Quantum Max Cut on a 5-regular graph with 14 vertices and 35 edges, with weights

On 14 qubits, hᵢⱼ = (1 − SWAPᵢⱼ)/2 projects on a singlet. Bound the top eigenvalue λ of Σ w hᵢⱼ over the 35 edges:
w = 3 on 1–7, 2–9, 3–10, 4–11, 5–12, 6–14, 8–13
w = 1 on the path 1–2–…–14, 1–3, 1–13, 1–14, 2–4, 2–13, 3–5, 4–6, 5–8, 6–8, 7–9, 7–10, 9–11, 10–12, 11–14, 12–14

Bounds are rounded outwards (lower ones down, upper ones up). Percentages come from the printed bounds, and the share of λ that the matching achieves is rounded down.

Any state's score bounds λ from below. A maximum cut, {1,4,5,9,10,13,14} | {2,3,6,7,8,11,12}, misses 1–13, 1–14, 2–3, 4–5, 6–7, 6–8, 7–8, 9–10, 11–12, 13–14, and scores 39/2 as a product state. Singlets on the matching 1–7, 2–9, 3–10, 4–11, 5–12, 6–14, 8–13 leave 1/4 on the other edges, and score 21 + 28/4 = 28.

From above, a star of d edges has Σh ≤ (d+1)/2, so the positive parts of 2⟨h⟩ − 1 form a fractional matching. Its dual, yᵢ + yⱼ ≥ w with y = 3 on {3,12}, 5/2 on {7,8,9}, 2 on {4,14}, 1 on {6,11} and 1/2 on {1,2,13} (0 elsewhere), gives λ ≤ (49 + 21)/2 = 35.

Squares of Hermitian operators are nonnegative, and expand by h² = h and {hᵢⱼ, hᵢₖ} = (hᵢⱼ + hᵢₖ − hⱼₖ)/2. Images are under the 28 symmetries generated by (1 2)(3 13)(4 14)(5 12)(6 11)(7 9)(8 10) and (1 13 14 12 11 10 9 7 8 6 5 4 3 2).
  (6 − (h₁,₂ + h₁,₃ + h₁,₁₃ + h₁,₁₄) − 5h₁,₇)² = 36 − 7(h₁,₂ + h₁,₃ + h₁,₁₃ + h₁,₁₄) − 25h₁,₇ − 0.5(h₂,₃ + h₂,₁₃ + h₂,₁₄ + h₃,₁₃ + h₃,₁₄ + h₁₃,₁₄) − 2.5(h₂,₇ + h₃,₇ + h₇,₁₃ + h₇,₁₄), weight 3, 14 images
  (10 − 2(h₁,₂ + h₁,₃ + h₁,₁₃ + h₁,₁₄) − 7h₁,₇)² = 100 − 23(h₁,₂ + h₁,₃ + h₁,₁₃ + h₁,₁₄) − 63h₁,₇ − 2(h₂,₃ + h₂,₁₃ + h₂,₁₄ + h₃,₁₃ + h₃,₁₄ + h₁₃,₁₄) − 7(h₂,₇ + h₃,₇ + h₇,₁₃ + h₇,₁₄), weight 1, 14 images
The weighted sum is ≥ 0, with constant 14×3×36 + 14×100 = 2912. Dropping non-edges, each coefficient of −h should reach 92w:
  14 edges like 1–2: 2×3×7 + 2×3×0.5 + 2×23 + 2×2 = 95
  14 edges like 1–3: 2×3×7 + 3×0.5 + 2×23 + 2 = 91.5, short by 0.5 each
  7 edges like 1–7: 2×3×25 + 2×63 = 276
Since h ≤ 1, λ ≤ (2912 + 7)/92 < 31.7283.

Diagonalization certifies 29.4878 ≤ λ ≤ 29.4879. Measured from the lower end, the stars are 19% off and these squares 7.6%. At level k of a hierarchy, a semidefinite program finds the best sum of squares of degree-k polynomials in Paulis or swaps:
  Pauli level 1 (7 moments): λ ≤ 36.8832, 25% off
  swap level 1 (145 moments): λ ≤ 29.5391, 0.17% off
  Pauli level 2 (145 moments, 0.2 s): λ ≤ 29.5325, 0.15% off

Uncertified ⟨h⟩ at swap level 1 (in brackets, the top eigenstate), for one edge of each symmetry class: 0.34 (0.34) on 1–2, 0.36 (0.36) on 1–3, 0.94 (0.94) on 1–7.

Total spin 7 scores 0. For each lower total spin S, the top eigenvalue, and its bound from swap level 1 with ⟨hS²⟩ = S(S+1)⟨h⟩ imposed:
  S = 6, irrep [13,1], dimension 14 − 1 = 13: x/2 ≈ 5.846, where x³ − 30x² + 293x − 923 = 0; bound 6.581
  S = 5, irrep [12,2], dimension 91 − 14 = 77: 11.429; bound 12.963
  S = 4, irrep [11,3], dimension 364 − 91 = 273: 16.226; bound 18.548
  S = 3, irrep [10,4], dimension 1001 − 364 = 637: 20.411; bound 23.019
  S = 2, irrep [9,5], dimension 2002 − 1001 = 1001: 23.989; bound 26.350
  S = 1, irrep [8,6], dimension 3003 − 2002 = 1001: 26.892; bound 28.485
  S = 0, irrep [7,7], dimension 3432 − 3003 = 429: 29.488; bound 29.540
Only S = 0 has a bound reaching λ.

By the printed squares alone, the matching achieves 28/31.7283 ≥ 88.2% of λ.